Particular solutions in a convex hexagon

The vertices are A(0, 0), B(6, 3), C(6, 4), D(4, 5), E(1, 3) and F(0, 2), anticlockwise. Enclose the lowest eigenvalues of the continuum −∇² with hard walls.

Bounds are rounded outwards (lower ones down, upper ones up), and the relative error ε is rounded up.

In polar coordinates about a corner, with θ = 0 on the next side and continuous across the polygon, write [ν] = J_ν(1.4r) sin νθ. If ν is a multiple of 180°/angle, this vanishes on both adjacent sides. The sum u of the terms below solves −∇²u = 1.4²u exactly, and is fitted to be small on the walls. Every fit starts from an accurate finite-element estimate of the level.

corner | angle | terms | r, θ at (3.5, 3) | value there
A | 63.43° | 1.68[2.838] | 4.610, 14.0° | −0.0865
B | 116.57° | 0.65[1.544] − 0.08[3.088] − 0.92[4.633] | 2.500, 90.0° | 0.0976
C | 116.57° | 0.36[1.544] + 1.13[3.088] | 2.693, 48.4° | 0.3314
D | 119.74° | 1.66[1.503] + 0.68[3.006] + 0.82[4.510] | 2.062, 42.3° | 0.8826
E | 168.69° | 0.49[1.067] − 0.88[2.134] − 0.09[3.201] + 1.07[4.268] | 2.500, 135.0° | 0.3068
F | 135° | 0.27[4/3] + 1.02[8/3] − 0.62[4] | 3.640, 105.9° | −0.5276

side | u at its midpoint, corner by corner | proved bound on its size along the side
AB | −0.2313 − 0.0903 + 0.4556 − 0.1257 = 0.0083 | 0.015
BC | 0.0136 + 0.1015 − 0.4354 + 0.3294 = 0.0091 | 0.013
CD | −0.0378 + 0.2387 − 0.4662 + 0.2716 = 0.0063 | 0.013
DE | −0.2040 + 0.0029 + 0.4106 − 0.2131 = −0.0036 | 0.0100
EF | 0.3751 − 0.1645 − 0.2337 + 0.0265 = 0.0034 | 0.0049
FA | 0.0943 + 0.0565 − 0.0393 − 0.1151 = −0.0036 | 0.016

On the disc of radius 1.1 about (3.5, 3), the angular mean of u is 1.0043 J₀(1.4r), whose square integrates to 1.0043²π×1.1²(J₀² + J₁²), with J₀ = 0.4894 and J₁ = 0.5632 at the rim. So ‖u‖ ≥ 1.46. Then ε = (wall maximum)√area/‖u‖ ≤ 0.016√14.5/1.46 ≤ 0.042, and Moler–Payne puts a level between 1.4²/(1 ± ε), in [1.88, 2.05]. It is λ₁, since finite elements prove λ₂ ≥ 2.88. Longer sums, with the wavenumber refitted, give:

terms | relative error ε | lower | upper | time
24 | 0.0014 | 1.9681 | 1.9738 | 0.4 s
32 | 0.00037 | 1.9702 | 1.9717 | 0.5 s
40 | 2.6×10⁻⁵ | 1.97090 | 1.97101 | 0.6 s
48 | 4.5×10⁻⁶ | 1.970945 | 1.970964 | 0.6 s

With one corner left out and all 40 terms placed at the others, ε is 0.015 without D (ν = 1.503), 0.014 without E (ν = 1.067), 0.0077 without F (ν = 4/3), 0.0061 without B (ν = 1.544), 0.0045 without C (ν = 1.544) and 3.7×10⁻⁵ without A (ν = 2.838).

Higher levels are enclosed in the same way, and numbered by finite-element bounds on their neighbours.

level | the one before ≤ | the next ≥ | ε, 48 terms | enclosure
2 | 1.98 | 4.20 | 1.3×10⁻⁵ | 2.904169 to 2.904245
3 | 2.91 | 5.87 | 2.6×10⁻⁵ | 4.25894 to 4.25918
4 | 4.26 | 6.68 | 3.5×10⁻⁵ | 5.96570 to 5.96613